Which orbitals need the T2′ condition

Example 1: BSi at 1.55 Å (quartet), in 6-31G

BSi, with its nuclei 1.55 Å apart along z. We keep 7 electrons in 16 localized ROHF/6-31G orbitals of the quartet, and freeze 12 core electrons. Filled in Hartree–Fock: 1 = σ(B–Si), 2 = sp(Si). Half filled: 3 = sp(B), 4 = πx(B–Si), 5 = πy(B–Si). Empty: 6 = πx*(B–Si), 7 = πy*(B–Si), 8 = σ*(B–Si). Outer (empty, and beyond the valence shells): 9–12 = s, px, py, pz on B; 13–16 = s, px, py, pz on Si.

H is the Hamiltonian in these orbitals, defined by its integrals rounded to doubles, and E₀ is its lowest quartet energy, in this finite basis and not the continuum. Energies are in millihartree, measured from the Hartree–Fock energy, rounded to −313.33549 hartree. Hartree–Fock means the solution that our iterations reach, which need not be the lowest. Bounds are proved, rounding errors included, and other numbers are only computed. The bounds are rounded outwards, and the windows between them come from the printed numbers, as do percentages. A solve can stop short of its optimum, usually by under 0.1 millihartree, so two solves of the same program can differ slightly.

A lower bound L comes from a semidefinite program that writes H − L as a sum of squares, plus terms that vanish at this electron number and spin. The P, Q and G conditions supply the squares O†O in which O is a sum of terms a_p a_q (P), of terms a†_p a†_q (Q), or of terms a†_p a_q and a constant (G). The T2′ condition supplies (C + u)†(C + u) + (C + v)(C + v)†, whose three-body parts cancel. Here C is a sum of cubic terms a†_p a_q a_r, and u and v are sums of single annihilators. We take the state with S_z = S, and use the terms of T2′ that change S_z by ½. The dual program minimizes the energy over one- and two-electron density matrices that give the vanishing terms a zero mean and no allowed square a negative one. No real state need have these relaxed density matrices. A square's mean is a quadratic form in its coefficients, so each condition says that this form's matrix has no negative eigenvalue. To write it, we normal-order the terms with respect to Hartree–Fock, and count distinct products of spin-orbital operators as orthonormal.

An upper bound comes from a trial state, for which we try two or more choices of orbitals and starting point, suggested by a rough solve with T2′, and keep the most promising. Apart from the bound, we compute the state's second-order perturbation correction, from a random sample of its terms if there are too many to sum.

A selected-CI trial state of about 71,000 determinants in natural orbitals gives E₀ ≤ −78.5, and second-order perturbation theory would lower its energy by less than 0.01. P, Q and G give E₀ ≥ −98.1, so the window between the bounds is 19.6 wide.

The whole T2′ matrix has rows for 16³ = 4096 index triples pqr. It gives E₀ ≥ −79.3, a window of 0.8. To see which orbitals it needs, we now allow only the triples with at least two indices in a set A, and let u and v range over all orbitals. Each round tries adding each group of orbitals to A, and also loosening the rule so that a triple needs one index fewer in A, and keeps the change that gains most per new triple. Where two tries are the same up to symmetry, we may solve just one. We stop once we have 94% of the whole matrix's gain or 70% of its triples, or when only one group is left. A group's change in occupation is the sum of |occupation − Hartree–Fock occupation| over its orbitals.
group | orbitals | change in occupation in the trial state | in the relaxed density matrices of P, Q and G
σ(B–Si) | 1, 8 | 0.059 | 0.096
sp(Si) | 2 | 0.093 | 0.212
sp(B) | 3 | 0.017 | 0.018
πx(B–Si) | 4, 6 | 0.060 | 0.093
πy(B–Si) | 5, 7 | 0.060 | 0.093
outer s(B) | 9 | 0.004 | 0.005
outer p(B) | 10–12 | 0.010 | 0.016
outer s(Si) | 13 | 0.009 | 0.013
outer p(Si) | 14–16 | 0.011 | 0.020

Before trying a change, we find the lowest and the fifth-lowest eigenvalue of the enlarged T2′ matrix at the present relaxed density matrices, in thousandths. A negative eigenvalue is a violation, and any above −0.05 is shown as 0. We also find the excess pair energy: how much lower the relaxed density matrices put the mean of H's double excitations ij → ab, from occupied to empty orbitals, than the trial state does. It counts the excitations whose four indices would contain an allowed triple for the first time. We leave it out where it is negligible for every change, and altogether if the relaxed one-electron density matrix, with either none or all of the triples, is far from the trial state's.

Round 1, with A empty.
change | new triples | lowest eigenvalue | fifth | excess pair energy
σ(B–Si) | 176 | −0.9 | 0 | 4.9
sp(Si) | 46 | 0 | 0 | 1.2
sp(B) | 46 | 0 | 0 | 0.2
πx(B–Si) | 176 | −7.5 | −2.1 | 4.6
πy(B–Si) | 176 | −7.5 | −2.1 | 4.6
outer s(B) | 46 | 0 | 0 | 0.1
outer p(B) | 378 | 0 | 0 | 1.1
outer s(Si) | 46 | 0 | 0 | 0.0
outer p(Si) | 378 | 0 | 0 | 0.7
Gains (here and below, from the unrounded bounds), largest first: πx(B–Si) 0.21, πy(B–Si) 0.21, σ(B–Si) 0.01, sp(Si) 0.00, sp(B) 0.00, outer s(B) 0.00, outer p(B) 0.00, outer s(Si) 0.00, outer p(Si) 0.00.
We add πx(B–Si), which allows 2³ + 3·2²·14 = 176 triples and gives E₀ ≥ −97.9, a window of 19.4.

Round 2, with A = {4, 6}.
change | new triples | lowest eigenvalue | fifth | excess pair energy
σ(B–Si) | 464 | −6.0 | −3.8 | 4.3
sp(Si) | 202 | −5.7 | −2.0 | 1.4
sp(B) | 202 | −2.4 | −1.0 | 0.6
πy(B–Si) | 464 | −14.6 | −10.7 | 3.2
outer s(B) | 202 | −0.5 | −0.1 | 0.3
outer p(B) | 774 | −1.7 | −1.1 | 1.6
outer s(Si) | 202 | −0.9 | −0.3 | 0.1
outer p(Si) | 774 | −2.3 | −1.6 | 1.4
looser rule | 1176 | −17.6 | −11.8 | 1.8
Gains, largest first: looser rule 6.6, πy(B–Si) 2.7, σ(B–Si) 1.1, outer p(Si) 0.49, sp(Si) 0.42, outer p(B) 0.37, sp(B) 0.17, outer s(Si) 0.06, outer s(B) 0.04.
We add πy(B–Si), which allows 4³ + 3·4²·12 = 640 triples and gives E₀ ≥ −95.1, a window of 16.6.

Round 3, with A = {4–7}.
change | new triples | lowest eigenvalue | fifth | excess pair energy
σ(B–Si) | 656 | −10.5 | −3.9 | 4.3
sp(Si) | 310 | −9.0 | −2.5 | 2.1
sp(B) | 310 | −6.1 | −2.2 | 1.0
outer s(B) | 310 | −1.2 | −0.4 | 0.4
outer p(B) | 1026 | −4.2 | −1.7 | 1.8
outer s(Si) | 310 | −2.5 | −0.9 | 0.4
outer p(Si) | 1026 | −7.0 | −2.7 | 1.9
looser rule | 1728 | −9.8 | −8.8 | 3.1
Gains, largest first: looser rule 8.6, σ(B–Si) 4.8, outer p(Si) 2.9, sp(Si) 2.2, outer p(B) 2.1, sp(B) 1.5, outer s(Si) 0.63, outer s(B) 0.40.
We add σ(B–Si), which allows 6³ + 3·6²·10 = 1296 triples and gives E₀ ≥ −90.3, a window of 11.8.

Round 4, with A = {1, 4–8}.
change | new triples | lowest eigenvalue | fifth | excess pair energy
sp(Si) | 370 | −5.6 | −4.0 | 1.7
sp(B) | 370 | −6.3 | −3.5 | 1.3
outer s(B) | 370 | −1.6 | −0.5 | 0.2
outer p(B) | 1134 | −2.9 | −1.4 | 1.2
outer s(Si) | 370 | −3.0 | −1.0 | 0.8
outer p(Si) | 1134 | −4.4 | −1.6 | 1.2
looser rule | 1800 | −9.3 | −5.8 | 2.2
Gains, largest first: looser rule 9.1, sp(B) 4.7, sp(Si) 4.3, outer p(Si) 3.2, outer p(B) 2.7, outer s(Si) 1.6, outer s(B) 1.0.
We add sp(B), which allows 7³ + 3·7²·9 = 1666 triples and gives E₀ ≥ −85.6, a window of 7.1.

Round 5, with A = {1, 3–8}.
change | new triples | lowest eigenvalue | fifth | excess pair energy
sp(Si) | 382 | −3.4 | −2.7 | 1.6
outer s(B) | 382 | −0.9 | −0.5 | 0.1
outer p(B) | 1134 | −1.7 | −1.1 | 0.3
outer s(Si) | 382 | −2.4 | −0.9 | 0.8
outer p(Si) | 1134 | −2.7 | −1.6 | 0.7
looser rule | 1701 | −5.3 | −4.0 | 1.1
Gains, largest first: looser rule 5.5, sp(Si) 3.7, outer p(Si) 2.6, outer p(B) 2.1, outer s(Si) 1.6, outer s(B) 0.94.
We add sp(Si), which allows 8³ + 3·8²·8 = 2048 triples and gives E₀ ≥ −81.9, a window of 3.4.

Round 6, with A = {1–8}.
change | new triples | lowest eigenvalue | fifth
outer s(B) | 382 | −0.7 | −0.4
outer p(B) | 1098 | −1.1 | −0.8
outer s(Si) | 382 | −2.0 | −1.0
outer p(Si) | 1098 | −1.8 | −1.1
looser rule | 1536 | −2.7 | −1.8
Gains, largest first: looser rule 2.5, outer p(Si) 1.5, outer p(B) 1.3, outer s(Si) 1.2, outer s(B) 0.68.
We add outer s(Si), which allows 9³ + 3·9²·7 = 2430 triples and gives E₀ ≥ −80.7, a window of 2.2.

Round 7, with A = {1–8, 13}.
change | new triples | lowest eigenvalue | fifth
outer s(B) | 370 | −0.4 | −0.2
outer p(B) | 1026 | −0.6 | −0.5
outer p(Si) | 1026 | −0.8 | −0.5
looser rule | 1323 | −1.1 | −0.8
Gains, largest first: looser rule 1.3, outer p(Si) 0.92, outer p(B) 0.90, outer s(B) 0.43.
We add outer s(B), which allows 10³ + 3·10²·6 = 2800 triples and gives E₀ ≥ −80.2, a window of 1.7.

So 68% of the triples gain 17.9 of the possible 18.8, or 95%.

Example 2: BSi at 1.76 Å (quartet), in 6-31G*

The definitions and methods carry over from above, with every symbol now referring to this example.

BSi, with its nuclei 1.76 Å apart along z. We keep 7 electrons in 26 localized ROHF/6-31G* orbitals of the quartet, and freeze 12 core electrons. Filled in Hartree–Fock: 1 = σ(B–Si), 2 = sp(Si). Half filled: 3 = sp(B), 4 = πx(B–Si), 5 = πy(B–Si). Empty: 6 = πx*(B–Si), 7 = πy*(B–Si), 8 = σ*(B–Si). Outer (empty, and beyond the valence shells): 9–17 = s, px, py, pz, dxy, dyz, dz², dxz, dx²−y² on B; 18–26 = s, px, py, pz, dxy, dyz, dz², dxz, dx²−y² on Si.

Energies are in millihartree, measured from the Hartree–Fock energy, rounded to −313.43233 hartree.

A selected-CI trial state of about 1 million determinants in natural orbitals gives E₀ ≤ −137.9, and second-order perturbation theory would lower its energy by 0.01. P, Q and G give E₀ ≥ −162.1, so the window between the bounds is 24.2 wide.

The whole T2′ matrix has rows for 26³ = 17576 index triples pqr. It gives E₀ ≥ −139.2, a window of 1.3. To see which orbitals it needs, we now allow only the triples with at least two indices in a set A, and let u and v range over all orbitals. Each round tries adding each group of orbitals to A, and keeps the change that gains most.
group | orbitals | change in occupation in the trial state | in the relaxed density matrices of P, Q and G
σ(B–Si) | 1, 8 | 0.098 | 0.130
sp(Si) | 2 | 0.115 | 0.178
sp(B) | 3 | 0.023 | 0.027
πx(B–Si) | 4, 6 | 0.084 | 0.094
πy(B–Si) | 5, 7 | 0.084 | 0.094
outer s(B) | 9 | 0.004 | 0.005
outer p(B) | 10–12 | 0.010 | 0.012
outer d(B) | 13–17 | 0.014 | 0.016
outer s(Si) | 18 | 0.007 | 0.009
outer p(Si) | 19–21 | 0.012 | 0.016
outer d(Si) | 22–26 | 0.029 | 0.037

We start with sp(Si), where the trial state changes the occupations most. That allows 1³ + 3·1²·25 = 76 triples and gives E₀ ≥ −162.1, a window of 24.2.

Round 1, with A = {2}.
change | new triples | lowest eigenvalue | fifth | excess pair energy
σ(B–Si) | 572 | −3.5 | −1.8 | 6.5
sp(B) | 220 | −0.2 | 0 | 1.0
πx(B–Si) | 572 | −6.5 | −1.7 | 3.1
πy(B–Si) | 572 | −6.5 | −1.7 | 3.1
outer s(B) | 220 | 0 | 0 | 0.1
outer p(B) | 1044 | 0 | 0 | 0.4
outer d(B) | 2300 | −0.1 | −0.1 | 2.6
outer s(Si) | 220 | 0 | 0 | 0.0
outer p(Si) | 1044 | 0 | 0 | 0.8
outer d(Si) | 2300 | −0.3 | −0.3 | 2.5
Gains (here and below, from the unrounded bounds), largest first: σ(B–Si) 0.27, πx(B–Si) 0.15, πy(B–Si) 0.15, sp(B) 0.00, outer s(B) 0.00, outer p(B) 0.00, outer d(B) 0.00, outer s(Si) 0.00, outer p(Si) 0.00, outer d(Si) 0.00.
We add σ(B–Si), which allows 3³ + 3·3²·23 = 648 triples and gives E₀ ≥ −161.8, a window of 23.9.

Round 2, with A = {1, 2, 8}.
change | new triples | lowest eigenvalue | fifth | excess pair energy
sp(B) | 472 | −8.0 | −4.4 | 1.9
πx(B–Si) | 1052 | −9.7 | −6.7 | 2.8
πy(B–Si) | 1052 | −9.7 | −6.7 | 2.8
outer s(B) | 472 | −0.5 | −0.3 | 0.1
outer p(B) | 1728 | −1.2 | −0.6 | 0.3
outer d(B) | 3320 | −1.3 | −0.9 | 1.7
outer s(Si) | 472 | −0.8 | −0.5 | 0.0
outer p(Si) | 1728 | −1.1 | −0.7 | 0.8
outer d(Si) | 3320 | −3.7 | −2.2 | 2.1
Gains, largest first: outer d(Si) 2.3, πx(B–Si) 2.1, πy(B–Si) 2.1, sp(B) 1.4, outer d(B) 0.98, outer p(Si) 0.39, outer p(B) 0.33, outer s(Si) 0.13, outer s(B) 0.07.
We add outer d(Si), which allows 8³ + 3·8²·18 = 3968 triples and gives E₀ ≥ −159.6, a window of 21.7.

Round 3, with A = {1, 2, 8, 22–26}.
change | new triples | lowest eigenvalue | fifth | excess pair energy
sp(B) | 892 | −8.2 | −5.3 | 1.7
πx(B–Si) | 1832 | −9.3 | −7.0 | 2.3
πy(B–Si) | 1832 | −9.3 | −7.0 | 2.3
outer s(B) | 892 | −0.4 | −0.3 | 0.2
outer p(B) | 2808 | −1.0 | −0.5 | 0.4
outer d(B) | 4820 | −2.1 | −1.1 | 1.8
outer s(Si) | 892 | −0.8 | −0.6 | 0.1
outer p(Si) | 2808 | −1.7 | −0.8 | 0.7
Gains, largest first: πx(B–Si) 4.3, πy(B–Si) 4.3, sp(B) 3.0, outer d(B) 2.4, outer p(Si) 1.6, outer p(B) 1.1, outer s(Si) 0.70, outer s(B) 0.35.
We add πx(B–Si), which allows 10³ + 3·10²·16 = 5800 triples and gives E₀ ≥ −155.2, a window of 17.3.

Round 4, with A = {1, 2, 4, 6, 8, 22–26}.
change | new triples | lowest eigenvalue | fifth | excess pair energy
sp(B) | 976 | −9.9 | −3.5 | 1.9
πy(B–Si) | 1976 | −13.9 | −6.2 | 2.0
outer s(B) | 976 | −0.5 | −0.3 | 0.2
outer p(B) | 2988 | −1.1 | −0.8 | 0.5
outer d(B) | 5000 | −1.8 | −1.0 | 1.8
outer s(Si) | 976 | −0.9 | −0.6 | 0.2
outer p(Si) | 2988 | −1.7 | −0.9 | 0.5
Gains, largest first: πy(B–Si) 7.8, sp(B) 3.6, outer d(B) 3.4, outer p(Si) 2.2, outer p(B) 1.7, outer s(Si) 0.96, outer s(B) 0.56.
We add πy(B–Si), which allows 12³ + 3·12²·14 = 7776 triples and gives E₀ ≥ −147.5, a window of 9.6.

Round 5, with A = {1, 2, 4–8, 22–26}.
change | new triples | lowest eigenvalue | fifth | excess pair energy
sp(B) | 1012 | −3.6 | −1.9 | 2.1
outer s(B) | 1012 | −0.7 | −0.4 | 0.2
outer p(B) | 3024 | −1.2 | −0.7 | 0.5
outer d(B) | 4940 | −1.6 | −0.9 | 1.4
outer s(Si) | 1012 | −2.2 | −0.6 | 0.0
outer p(Si) | 3024 | −2.1 | −0.9 | 0.2
Gains, largest first: sp(B) 5.5, outer d(B) 3.4, outer p(Si) 2.3, outer p(B) 2.0, outer s(Si) 1.4, outer s(B) 0.89.
We add sp(B), which allows 13³ + 3·13²·13 = 8788 triples and gives E₀ ≥ −141.9, a window of 4.0.

Round 6, with A = {1–8, 22–26}.
change | new triples | lowest eigenvalue | fifth
outer s(B) | 1012 | −0.4 | −0.2
outer p(B) | 2988 | −0.7 | −0.4
outer d(B) | 4820 | −0.7 | −0.3
outer s(Si) | 1012 | −1.4 | −0.4
outer p(Si) | 2988 | −1.3 | −0.6
Gains, largest first: outer p(Si) 1.3, outer d(B) 1.2, outer p(B) 1.0, outer s(Si) 0.94, outer s(B) 0.57.
We add outer p(Si), which allows 16³ + 3·16²·10 = 11776 triples and gives E₀ ≥ −140.6, a window of 2.7.

Round 7, with A = {1–8, 19–26}.
change | new triples | lowest eigenvalue | fifth
outer s(B) | 940 | −0.3 | −0.1
outer p(B) | 2664 | −0.5 | −0.2
outer d(B) | 4100 | −0.5 | −0.2
outer s(Si) | 940 | −0.5 | −0.2
Gains, largest first: outer d(B) 0.77, outer p(B) 0.67, outer s(Si) 0.55, outer s(B) 0.41.
We add outer d(B), which allows 21³ + 3·21²·5 = 15876 triples and gives E₀ ≥ −139.8, a window of 1.9.

So 90% of the triples gain 22.3 of the possible 22.9, or 97%.

Example 3: the methyleneamidogen radical with the three bonds at C each 16° out of plane, in 6-31G

The definitions and methods carry over from above, with every symbol now referring to this example.

The methyleneamidogen radical (CH₂N, SMILES C=[N]), with the three bonds at C each 16° out of plane. Its nuclei are fixed at these points, in Å:
C −0.479 −0.163 0
N 0.709 0.088 0
H3 −1.044 0.181 −0.876
H4 −1.044 0.181 0.876
We keep 11 electrons in 20 localized ROHF/6-31G orbitals of the doublet, and freeze 4 core electrons. Filled in Hartree–Fock: 1 = σ(C–N), 2 = π(C–N), 3 = σ(C–H3), 4 = σ(C–H4), 5 = sp(N). Half filled: 6 = pz(N). Empty: 7 = σ*(C–N), 8 = π*(C–N), 9 = σ*(C–H3), 10 = σ*(C–H4). Outer (empty, and beyond the valence shells): 11–14 = s, px, py, pz on C; 15–18 = s, px, py, pz on N; 19 = s on H3; 20 = s on H4.

H is the Hamiltonian in these orbitals, defined by its integrals rounded to doubles, and E₀ is its lowest doublet energy, in this finite basis and not the continuum. Energies are in millihartree, measured from the Hartree–Fock energy, rounded to −93.34861 hartree.

A selected-CI trial state of about 500,000 determinants in localized orbitals gives E₀ ≤ −208.4, and second-order perturbation theory would lower its energy by 0.60. P, Q and G give E₀ ≥ −263.8, so the window between the bounds is 55.4 wide.

The whole T2′ matrix has rows for 20³ = 8000 index triples pqr. It gives E₀ ≥ −210.9, a window of 2.5. To see which orbitals it needs, we now allow only the triples with at least two indices in a set A, and let u and v range over all orbitals. Each round tries adding each group of orbitals to A, and also loosening the rule so that a triple needs one index fewer in A, and keeps the change that gains most per new triple.
group | orbitals | change in occupation in the trial state | in the relaxed density matrices of P, Q and G
σ(C–N) | 1, 7 | 0.043 | 0.058
π(C–N) | 2, 8 | 0.207 | 0.256
σ(C–H3) | 3, 9 | 0.064 | 0.087
σ(C–H4) | 4, 10 | 0.064 | 0.087
sp(N) | 5 | 0.024 | 0.049
pz(N) | 6 | 0.002 | 0.001
outer s(C) | 11 | 0.003 | 0.005
outer p(C) | 12–14 | 0.013 | 0.021
outer s(N) | 15 | 0.007 | 0.010
outer p(N) | 16–18 | 0.020 | 0.029
outer(H3) | 19 | 0.003 | 0.004
outer(H4) | 20 | 0.003 | 0.004

Round 1, with A empty.
change | new triples | lowest eigenvalue | fifth | excess pair energy
σ(C–N) | 224 | −1.8 | −1.2 | 10.8
π(C–N) | 224 | −5.2 | −2.9 | 12.8
σ(C–H3) | 224 | −2.1 | −1.5 | 8.4
σ(C–H4) | 224 | −2.1 | −1.5 | 8.4
sp(N) | 58 | 0 | 0 | 4.8
pz(N) | 58 | 0 | 0 | 0.2
outer s(C) | 58 | 0 | 0 | 0.3
outer p(C) | 486 | 0 | 0 | 1.7
outer s(N) | 58 | 0 | 0 | 0.5
outer p(N) | 486 | 0 | 0 | 3.1
outer(H3) | 58 | 0 | 0 | 0.4
outer(H4) | 58 | 0 | 0 | 0.4
Gains (here and below, from the unrounded bounds), largest first: π(C–N) 0.25, σ(C–N) 0.21, σ(C–H3) 0.20, σ(C–H4) 0.20, sp(N) 0.00, pz(N) 0.00, outer s(C) 0.00, outer p(C) 0.00, outer s(N) 0.00, outer p(N) 0.00, outer(H3) 0.00, outer(H4) 0.00.
We add π(C–N), which allows 2³ + 3·2²·18 = 224 triples and gives E₀ ≥ −263.6, a window of 55.2.

Round 2, with A = {2, 8}.
change | new triples | lowest eigenvalue | fifth | excess pair energy
σ(C–N) | 608 | −4.9 | −4.2 | 11.9
σ(C–H3) | 608 | −8.5 | −6.9 | 9.7
σ(C–H4) | 608 | −8.5 | −6.9 | 9.7
sp(N) | 262 | −4.9 | −3.4 | 5.2
pz(N) | 262 | −4.9 | −2.1 | 0.7
outer s(C) | 262 | −0.7 | −0.4 | 1.0
outer p(C) | 1026 | −3.1 | −2.3 | 3.8
outer s(N) | 262 | −1.5 | −0.6 | 1.7
outer p(N) | 1026 | −4.0 | −2.5 | 5.6
outer(H3) | 262 | −0.4 | −0.3 | 0.5
outer(H4) | 262 | −0.4 | −0.3 | 0.5
looser rule | 1944 | −17.0 | −13.5 | 8.4
Gains, largest first: looser rule 15.0, σ(C–H3) 4.0, σ(C–H4) 4.0, σ(C–N) 3.3, outer p(N) 1.8, sp(N) 1.1, outer p(C) 1.0, pz(N) 0.58, outer s(N) 0.24, outer s(C) 0.11, outer(H3) 0.05, outer(H4) 0.05.
We loosen the rule to at least one index in A, which allows 20³ − 18³ = 2168 triples and gives E₀ ≥ −248.6, a window of 40.2.

Round 3, with A = {2, 8}.
change | new triples | lowest eigenvalue | fifth | excess pair energy
σ(C–N) | 1736 | −9.7 | −6.9 | 11.9
σ(C–H3) | 1736 | −13.3 | −8.2 | 9.2
σ(C–H4) | 1736 | −13.3 | −8.2 | 9.2
sp(N) | 919 | −7.5 | −4.3 | 4.8
pz(N) | 919 | −7.4 | −5.0 | 4.5
outer s(C) | 919 | −1.1 | −0.8 | 1.1
outer p(C) | 2457 | −2.9 | −2.4 | 4.2
outer s(N) | 919 | −1.7 | −1.4 | 2.3
outer p(N) | 2457 | −3.7 | −2.9 | 5.5
outer(H3) | 919 | −1.4 | −0.9 | 0.4
outer(H4) | 919 | −1.4 | −0.9 | 0.4
Gains, largest first: σ(C–N) 14.3, σ(C–H3) 12.6, σ(C–H4) 12.6, sp(N) 7.3, outer p(N) 7.1, pz(N) 6.8, outer p(C) 6.4, outer s(N) 2.1, outer s(C) 1.6, outer(H3) 1.3, outer(H4) 1.3.
We add σ(C–N), which allows 20³ − 16³ = 3904 triples and gives E₀ ≥ −234.4, a window of 26.0.

Round 4, with A = {1, 2, 7, 8}.
change | new triples | lowest eigenvalue | fifth | excess pair energy
σ(C–H3) | 1352 | −10.2 | −5.7 | 4.9
σ(C–H4) | 1352 | −10.2 | −5.7 | 4.9
sp(N) | 721 | −6.4 | −2.9 | 3.1
pz(N) | 721 | −4.9 | −4.0 | 2.1
outer s(C) | 721 | −0.8 | −0.6 | 0.7
outer p(C) | 1899 | −1.9 | −1.6 | 2.1
outer s(N) | 721 | −1.4 | −1.0 | 1.6
outer p(N) | 1899 | −2.5 | −1.8 | 2.4
outer(H3) | 721 | −1.1 | −0.8 | 0.3
outer(H4) | 721 | −1.1 | −0.8 | 0.3
Gains, largest first: σ(C–H3) 10.7, σ(C–H4) 10.7, sp(N) 7.4, pz(N) 6.9, outer p(N) 5.2, outer p(C) 4.9, outer s(N) 2.4, outer s(C) 1.5, outer(H3) 1.3, outer(H4) 1.3.
We add sp(N), which allows 20³ − 15³ = 4625 triples and gives E₀ ≥ −226.9, a window of 18.5.

Round 5, with A = {1, 2, 5, 7, 8}.
change | new triples | lowest eigenvalue | fifth | excess pair energy
σ(C–H3) | 1178 | −8.2 | −4.7 | 4.2
σ(C–H4) | 1178 | −8.2 | −4.7 | 4.2
pz(N) | 631 | −3.7 | −2.7 | 1.4
outer s(C) | 631 | −0.6 | −0.5 | 0.6
outer p(C) | 1647 | −1.6 | −1.3 | 1.7
outer s(N) | 631 | −0.7 | −0.5 | 0.4
outer p(N) | 1647 | −1.2 | −0.8 | 0.8
outer(H3) | 631 | −0.8 | −0.7 | 0.3
outer(H4) | 631 | −0.9 | −0.7 | 0.3
Gains, largest first: σ(C–H3) 9.3, σ(C–H4) 9.3, pz(N) 4.9, outer p(C) 3.8, outer p(N) 2.5, outer s(C) 1.2, outer(H3) 1.2, outer(H4) 1.2, outer s(N) 0.98.
We add σ(C–H3), which allows 20³ − 13³ = 5803 triples and gives E₀ ≥ −217.7, a window of 9.3.

So 73% of the triples gain 46.1 of the possible 52.9, or 87%.